Diamagnetism and the Landau bound combined

(a) A particle in the plane has H = Π² + V, where Π = p − A and ħ = 2m = 1. The field curl A is B = 2r² + 1, and V = r⁴ − 3r². Enclose its lowest energy E₀ over all angular momenta.
(b) As in (a), with V = 2r⁴ − 3r².
(c) As in (a), with V = 3r⁴ − 3r².

Bounds are rounded outwards (lower ones down, upper ones up). Gaps and percentages come from the rounded numbers as printed.

(a) As [Π₁, Π₂] = iB, Π² − B is a square. By the diamagnetic inequality also Π² ≥ div W − W² for any radial field W, with div W = W′ + W/r. Mixing them in shares θ and 1 − θ gives H ≥ U = V + θB + (1 − θ)(div W − W²).

θ = 1 has U = r⁴ − r² + 1, and
  U − 3/4 = r⁴ − r² + 1/4 = (r² − 1/2)² ≥ 0
so E₀ ≥ 3/4 = 0.75.

θ = 0 with W = 3r²/4 − r/4 has
  U = r⁴ − 3r² + (−9r⁴/16 + 3r³/8 − r²/16 + 9r/4 − 1/2) = 7r⁴/16 + 3r³/8 − 49r²/16 + 9r/4 − 1/2
  U + 3/4 = 7r⁴/16 + 3r³/8 − 49r²/16 + 9r/4 + 1/4 = (r − 4/3)²(7r²/16 + 37r/24 + 7/72) + (25/144)(r − 2/3)² ≥ 0
so E₀ ≥ −3/4 = −0.75.

θ = 9/10 with W = 2r² has
  U = r⁴ − 3r² + (9/10)(2r² + 1) + (1/10)(6r − 4r⁴) = 3r⁴/5 − 6r²/5 + 3r/5 + 9/10
  U − 17/20 = 3r⁴/5 − 6r²/5 + 3r/5 + 1/20 = r(r − 5/6)²(3r/5 + 1) + (1/20)(r − 1)² + r/180 ≥ 0
so E₀ ≥ 17/20 = 0.85.

Upper bound. Take A azimuthal, of size r³/2 + r/2. Radial states see the potential r⁶/4 + 3r⁴/2 − 11r²/4. Take ψ = (1 + r²)φ with φ = e^(−5r²/4), so that ψ′/φ = −5r³/2 − r/2. Averaging over the normalized φ², ⟨rⁿ⁺²⟩/⟨rⁿ⟩ = (n + 2)/5, so ⟨r²⟩ = 2/5, ⟨r⁴⟩ = 8/25, ⟨r⁶⟩ = 48/125, ⟨r⁸⟩ = 384/625 and ⟨r¹⁰⟩ = 768/625. Then
  norm = ⟨r⁴ + 2r² + 1⟩ = 8/25 + 4/5 + 1 = 53/25
  kinetic = ⟨25r⁶/4 + 5r⁴/2 + r²/4⟩ = 12/5 + 4/5 + 1/10 = 33/10
  potential = ⟨r¹⁰/4 + 2r⁸ + r⁶/2 − 4r⁴ − 11r²/4⟩ = 192/625 + 768/625 + 24/125 − 32/25 − 11/10 = −163/250
and E₀ ≤ (33/10 − 163/250)/(53/25) = 331/265 < 1.25.

So 0.85 ≤ E₀ ≤ 1.25, a gap of 16% of ⟨Π²⟩ (2.48). Numerically (uncertified) E₀ ≈ 1.217. On the same scale the lower bounds 0.75, −0.75 and 0.85 miss it by 19%, 79% and 15%, and the upper by 1.3%.

(b) θ = 1 has U = 2r⁴ − r² + 1, and
  U − 7/8 = 2r⁴ − r² + 1/8 = 2(r² − 1/4)² ≥ 0
so E₀ ≥ 7/8 = 0.875.

θ = 0 with W = 13r²/12 + 5/48 has
  U = 2r⁴ − 3r² + (−169r⁴/144 − 65r²/288 + 13r/4 − 25/2304 + 5/(48r)) = 119r⁴/144 − 929r²/288 + 13r/4 − 25/2304 + 5/(48r)
  r(U − 15/16) = 119r⁵/144 − 929r³/288 + 13r²/4 − 2185r/2304 + 5/48 = (r − 1)²[(r − 1/4)²(119r/144 + 5/3) + 115r²/288 + 9r/256] + 5r/768 ≥ 0
so E₀ ≥ 15/16 > 0.937.

θ = 2/3 with W = 2r² + 1/4 has
  U = 2r⁴ − 3r² + (2/3)(2r² + 1) + (1/3)(−4r⁴ − r² + 6r − 1/16 + 1/(4r)) = 2r⁴/3 − 2r² + 2r + 31/48 + 1/(12r)
  r(U − 21/16) = 2r⁵/3 − 2r³ + 2r² − 2r/3 + 1/12 = (r − 5/6)²[(588/625)(r − 5/14)² + 2r³/3 + 96r²/625] + 94r⁴/5625 + 223r³/6750 ≥ 0
so E₀ ≥ 21/16 > 1.312.

Upper bound. Take A azimuthal, of size r³/2 + r/2. Radial states see the potential r⁶/4 + 5r⁴/2 − 11r²/4. Take ψ = (1 + r²)φ with φ = e^(−3r²/2), so that ψ′/φ = −3r³ − r. Averaging over the normalized φ², ⟨rⁿ⁺²⟩/⟨rⁿ⟩ = (n + 2)/6, so ⟨r²⟩ = 1/3, ⟨r⁴⟩ = 2/9, ⟨r⁶⟩ = 2/9, ⟨r⁸⟩ = 8/27 and ⟨r¹⁰⟩ = 40/81. Then
  norm = ⟨r⁴ + 2r² + 1⟩ = 2/9 + 2/3 + 1 = 17/9
  kinetic = ⟨9r⁶ + 6r⁴ + r²⟩ = 2 + 4/3 + 1/3 = 11/3
  potential = ⟨r¹⁰/4 + 3r⁸ + 5r⁶/2 − 3r⁴ − 11r²/4⟩ = 10/81 + 8/9 + 5/9 − 2/3 − 11/12 = −5/324
and E₀ ≤ (11/3 − 5/324)/(17/9) = 1183/612 < 1.934.

So 1.312 ≤ E₀ ≤ 1.934, a gap of 25% of ⟨Π²⟩ (2.48). Numerically (uncertified) E₀ ≈ 1.9011. On the same scale the lower bounds 0.875, 0.937 and 1.312 miss it by 41%, 39% and 24%, and the upper by 1.3%.

(c) θ = 1 has U = 3r⁴ − r² + 1, and
  U − 11/12 = 3r⁴ − r² + 1/12 = 3(r² − 1/6)² ≥ 0
so E₀ ≥ 11/12 > 0.916.

θ = 0 with W = 3r²/2 + 1/4 has
  U = 3r⁴ − 3r² + (−9r⁴/4 − 3r²/4 + 9r/2 − 1/16 + 1/(4r)) = 3r⁴/4 − 15r²/4 + 9r/2 − 1/16 + 1/(4r)
  r(U − 13/8) = 3r⁵/4 − 15r³/4 + 9r²/2 − 27r/16 + 1/4 = (r − 9/8)²[(r − 1/3)²(3r/4 + 16/9) + 1643r²/4374 + 349r/2916] + 1193r⁴/34992 + 581r³/186624 ≥ 0
so E₀ ≥ 13/8 = 1.625.

θ = 1/4 with W = 7r²/4 + 7/24 has
  U = 3r⁴ − 3r² + (1/4)(2r² + 1) + (3/4)(−49r⁴/16 − 49r²/48 + 21r/4 − 49/576 + 7/(24r)) = 45r⁴/64 − 209r²/64 + 63r/16 + 143/768 + 7/(32r)
  r(U − 7/4) = 45r⁵/64 − 209r³/64 + 63r²/16 − 1201r/768 + 7/32 = (r − 1)²[(r − 1/3)²(45r/64 + 15/8) + r/64 + 1/96] + 23r/768 ≥ 0
so E₀ ≥ 7/4 = 1.75.

Upper bound. Take A azimuthal, of size r³/2 + r/2. Radial states see the potential r⁶/4 + 7r⁴/2 − 11r²/4. Take ψ = (1 + 7r²/4)φ with φ = e^(−7r²/4), so that ψ′/φ = −49r³/8. Averaging over the normalized φ², ⟨rⁿ⁺²⟩/⟨rⁿ⟩ = (n + 2)/7, so ⟨r²⟩ = 2/7, ⟨r⁴⟩ = 8/49, ⟨r⁶⟩ = 48/343, ⟨r⁸⟩ = 384/2401 and ⟨r¹⁰⟩ = 3840/16807. Then
  norm = ⟨49r⁴/16 + 7r²/2 + 1⟩ = 1/2 + 1 + 1 = 5/2
  kinetic = ⟨2401r⁶/64⟩ = 21/4
  potential = ⟨49r¹⁰/64 + 371r⁸/32 + 261r⁶/64 − 49r⁴/8 − 11r²/4⟩ = 60/343 + 636/343 + 783/1372 − 1 − 11/14 = 1117/1372
and E₀ ≤ (21/4 + 1117/1372)/(5/2) = 832/343 < 2.426.

So 1.750 ≤ E₀ ≤ 2.426, a gap of 26% of ⟨Π²⟩ (2.58). Numerically (uncertified) E₀ ≈ 2.3998. On the same scale the lower bounds 0.916, 1.625 and 1.750 miss it by 58%, 30% and 25%, and the upper by 1.0%.